Model of an ion on its second red and first blue sidebands: lowest level of a sector

A doublet (σz = ±1, σ₊ = σ₋† = |↑⟩⟨↓|) couples to an untruncated oscillator a. In units of a's quantum,
H = a†a + 0.1σz + 0.25(a²σ₊ + a†²σ₋) + (a†σ₊ + aσ₋).
Enclose the lowest energy E among the states that H connects to |0,↓⟩ (no quanta).

Bounds are rounded outwards (lower ones down, upper ones up). Gaps, misses and percentage errors come from the printed numbers.

a²σ₊ annihilates |0,↓⟩, and a†σ₊ and a†²σ₋ alternately generate |0,↓⟩, |1,↑⟩, |3,↓⟩, |4,↑⟩, |6,↓⟩, …. In this chain d(n) = ⟨n|H|n⟩ and β(n) = ⟨n−1|H|n⟩², counting sites from 0.
|3j,↓⟩: d(2j) = 3j − 0.1, β(2j) = 0.0625(3j)(3j−1).
|3j+1,↑⟩: d(2j+1) = (3j+1) + 0.1 = 3j + 1.1, β(2j+1) = 3j+1.
Thus d = −0.1, 1.1, 2.9, 4.1, 5.9, 7.1, 8.9, 10.1, … and β = 0, 1, 0.375, 4, 1.875, 7, 4.5, 10, ….

For any weight q > 0, a link can lower the energy by at most qψ(n)² + (β/q)ψ(n−1)², by a completed square. So H ≥ diag R, with R(n) = d(n) − q(n) − β(n+1)/q(n+1) and q(0) = 0. The weights q(2j) = 3j and q(2j+1) = 0.8(3j+1) give
R(2j) = 3j − 0.1 − 3j − 1.25 = −1.35,
R(2j+1) = 3j + 1.1 − 0.8(3j+1) − 0.0625(3j+2) = 0.4125j + 0.175.
So R = −1.35, 0.175, −1.35, 0.5875, −1.35, … and E ≥ R(0) = −1.35.

Now keep sites 0 to 4 exact. For the tail, q(2j) = 0.625(3j) and q(2j+1) = 0.625(3j+1) give
R(2j) = 3j − 0.1 − 0.625(3j) − 1.6 = 1.125j − 1.7,
R(2j+1) = 3j + 1.1 − 0.625(3j+1) − 0.1(3j+2) = 0.825j + 0.275.
Beyond site 4, R(n) ≥ R(6) = 1.675 ≥ x = −0.703, so there the pivots of H − x, eliminated inwards by p(n) = d(n) − x − β(n+1)/p(n+1), are at least q(n). From q(5) = 4.375, rounding down:
p(4): 6.603 − 7/4.375 → 5.003
p(3): 4.803 − 1.875/5.003 → 4.428
p(2): 3.603 − 4/4.428 → 2.699
p(1): 1.803 − 0.375/2.699 → 1.664
p(0): 0.603 − 1/1.664 → 0.002
All are positive, so E ≥ −0.703. The state ψ = (50, −30, 7, −3, 1) has Σψ² = 3459 and Σdψ² = −250 + 990 + 142.1 + 36.9 + 5.9 = 924.9, and the links subtract 2(1500√1 + 210√0.375 + 21√4 + 3√1.875) ≥ 3349.4, so ⟨H⟩ ≤ (924.9 − 3349.4)/3459 ≤ −0.7.

The coupling lowers the level by S = d(0) − E ≈ 0.601. Each row is a separate certificate, whose pivots keep more digits than the worked ones.
last site kept | lower (pivots) | upper (chain cut there) | gap/S | time
1 | −0.719 | −0.666 | 0.088 | 4 ms
2 | −0.715 | −0.692 | 0.038 | 4 ms
3 | −0.7019 | −0.7005 | 0.0023 | 4 ms
5 | −0.701394 | −0.701377 | 2.8e-5 | 4 ms
6 | −0.7013880 | −0.7013860 | 3.3e-6 | 4 ms
8 | −0.701387136 | −0.701387123 | 2.2e-8 | 4 ms

The bound −1.35 misses by 108% of S, of which 62% is ⟨R⟩ − R(0) and 38% the dropped squares. Uncertified, ⟨a†a⟩ ≈ 0.313 and ⟨σz⟩ ≈ −0.472.

Second-order perturbation theory about site 0 gives −0.1 − 1/1.2 ≈ −0.933, which is too low by 39% of S. Fourth order adds (1/1.2²)(1/1.2 − 0.375/3) ≈ 0.492, and the sum, −0.441, is too high by 43% of S.

With the couplings scaled by λ, new round weights, and the miss and S taken from each row's upper bound:
λ | bound from the least R | E | its miss/S
0.25 | −0.2000 | [−0.1504, −0.1503] | 99%
0.5 | −0.413 | [−0.285, −0.284] | 70%
1.5 | −3.10 | [−1.25, −1.24] | 163%
2 | −6.35 | [−2.13, −2.12] | 209%
3 | −22.60 | [−9.21, −9.20] | 147%